Lower bounds from smaller clusters, for t π⁺ d̄ K⁻

Four point charges move in continuous three-dimensional space, with H = Σ pᵢ²/2mᵢ + Σᵢ<ⱼ qᵢqⱼ/rᵢⱼ and ħ = 1. Particles 1 to 4 are t, d̄, K⁻, π⁺, with charges +1, −1, −1, +1 and masses 26.58, 17.75, 4.672, 1.321 in muon masses, so that energies are in muonic hartree. Only Coulomb forces act, and nothing decays. E is the bottom of the spectrum, at zero total momentum. Labels such as 12 name groups of particles. Bound E by splitting H.

Bounds are rounded outwards (lower ones down, upper ones up), with the hydrogen molecules' inverse masses rounded down. Gaps, and percentages of them, come from the printed numbers.

If H is split into pieces, E is at least the sum of their ground energies. An attraction −g/r with kinetic energy νk²/2, where the momentum k is conjugate to the separation, has the ground energy −g²/(2ν). An isolated pair has ν = 1/mᵢ + 1/mⱼ:
attracting pairs | g | ν | energy alone
12 | 1 | 1/26.58 + 1/17.75 | −5.321
13 | 1 | 1/26.58 + 1/4.672 | −1.987
24 | 1 | 1/17.75 + 1/1.321 | −0.6147
34 | 1 | 1/4.672 + 1/1.321 | −0.5149

Drop the repulsions (14, 23) and divide each particle's kinetic energy equally among its attractions. Rounded down, the pairs get ν₁₂ = 0.04698; ν₁₃ = 0.1258; ν₂₄ = 0.4066; ν₃₄ = 0.4855, so E ≥ −½[1/0.04698 + 1/0.1258 + 1/0.4066 + 1/0.4855] ≥ −16.877. Better, particle 1 gives all to 12; 2 gives all to 12; 3 gives all to 13; 4 gives 0.5 to 24 and 0.5 to 34. Then ν₁₂ = 0.09396; ν₁₃ = 0.2140; ν₂₄ = ν₃₄ = 0.3785, and E ≥ −½[1/0.09396 + 1/0.2140 + 2 × 1/0.3785] ≥ −10.300.

At zero total momentum p₁ can be eliminated, and any combination Σcₙpₙ with cⱼ − cᵢ = 1 (and c₁ = 0) is conjugate to the separation of i and j. A semidefinite program picks
k₁₂ = p₂ + 0.296p₃ + 0.454p₄, ν₁₂ = 0.093
k₁₃ = 0.049p₂ + p₃ + 0.282p₄, ν₁₃ = 0.228
k₂₄ = −0.023p₂ + 0.06p₃ + 0.977p₄, ν₂₄ = 0.449
k₃₄ = 0.006p₂ − 0.167p₃ + 0.833p₄, ν₃₄ = 0.473
To three decimals, Σνk² is 0.094p₂² + 0.251p₃² + 0.794p₄² + 0.075p₂·p₃ + 0.075p₂·p₄ + 0.075p₃·p₄, and twice the kinetic energy is 0.094p₂² + 0.252p₃² + 0.795p₄² + 0.075p₂·p₃ + 0.075p₂·p₄ + 0.075p₃·p₄. Unrounded, the latter minus the former is positive semidefinite. So E ≥ −½[1/0.093 + 1/0.228 + 1/0.449 + 1/0.473] ≥ −9.740.

A triple can also keep part of a repulsion. Each takes a positive part of the kinetic form, which fixes its three ν (rounded here, with their shares of the isolated values; the rest of each is spent in triples that lack that pair). Its energy is at least inf (hφ)/φ for its Hamiltonian h and any φ > 0 (Barta). Here log φ is a polynomial of 255 terms in compactified distances, and Bernstein expansions verify the infimum. With optimized shares:
123: potential −0.54/r₁₂ − 0.94/r₁₃ + 0.93/r₂₃, with ν₁₂ = 0.05057 (54%), ν₁₃ = 0.15324 (61%), ν₂₃ = 0.06457 (24%). Its pair 12 alone would have −2.883, and the triple is above −2.8986.
124: potential −0.46/r₁₂ − 0.93/r₂₄ + 0.93/r₁₄, with ν₁₂ = 0.04338 (46%), ν₂₄ = 0.17730 (22%), ν₁₄ = 0.05081 (6.4%). Its pair 12 alone would have −2.439, and the triple is above −2.4637.
134: potential −0.06/r₁₃ − 0.5/r₃₄ + 0.07/r₁₄, with ν₁₃ = 0.05887 (23%), ν₃₄ = 0.47721 (49%), ν₁₄ = 0.24784 (31%). Its pair 34 alone would have −0.2619, and the triple is above −0.2637.
234: potential −0.07/r₂₄ − 0.5/r₃₄ + 0.07/r₂₃, with ν₂₄ = 0.3351 (41%), ν₃₄ = 0.4869 (50%), ν₂₃ = 0.0141 (5.2%). Its pair 34 alone would have −0.2567, and the triple is above −0.2576.
So E ≥ −2.8986 − 2.4637 − 0.2637 − 0.2576 ≥ −5.884.

Alternatively, keep all six forces. At each distance R of its nuclei, a hydrogen molecule's electrons lie above the clamped curve W(R), which includes 1/R and is bounded below separately. Let −ε(s) be the resulting lower bound on the nuclear motion sk²/2 + W, so that ε(0) = 1.1746. Let 2 and 3 play the molecule's electrons, with an inverse mass of at least a = 0.05633, and keep only the relative motion of 1 and 4, whose inverse masses, rounded down, add up to ν = 0.79462. Scaling gives s = ν/a ≥ 14, and E ≥ −ε/a = −1.0118/0.05633 ≥ −17.963. Better, give a share θ of the whole potential to this molecule, with a = 0.05633, and the rest to a second, of opposite charges, in which 1 and 4 play the electrons, with inverse mass b = 0.03762. What is left lets the nuclei vibrate with s = (0.79462 − 2b)/a ≥ 12 and (0.27033 − 2a)/b ≥ 4.1. So E ≥ −1.0118θ²/a − 1.0118(1 − θ)²/b, whose maximum, near θ = 0.600, is at least −10.770. The value ε = 1.0118 isn't set by the well, but is all that is proved about W beyond R = 170.

From above, the separately calculated fragments 12 + 34 give E ≤ −5.836, which 200 correlated Gaussians don't improve. Relative to that energy:
pieces | E ≥ | gap | seconds
pairs, equal shares | −16.877 | 189% | –
pairs, tuned shares | −10.300 | 76% | –
pairs, mixed momenta | −9.740 | 67% | 0.04
triples | −5.884 | 0.82% | 120
one hydrogen molecule | −17.963 | 208% | –
two hydrogen molecules | −10.770 | 85% | –
Thus −5.884 ≤ E ≤ −5.836, from the row for triples. Triples close 99% of the gap that pairs leave.

The rest is uncertified. The triples' own trial energies add up to −5.841, so up to about 90% of their gap comes from bounding them, and the rest from the splitting. With the repulsions dropped, the best triples would give about −9.62. The last column is the loss, relative to |E|, of the best splitting without that triple and its copies.
triple | loss without it
123 | 30%
124 | 11%
134 | under 0.5%
234 | under 0.5%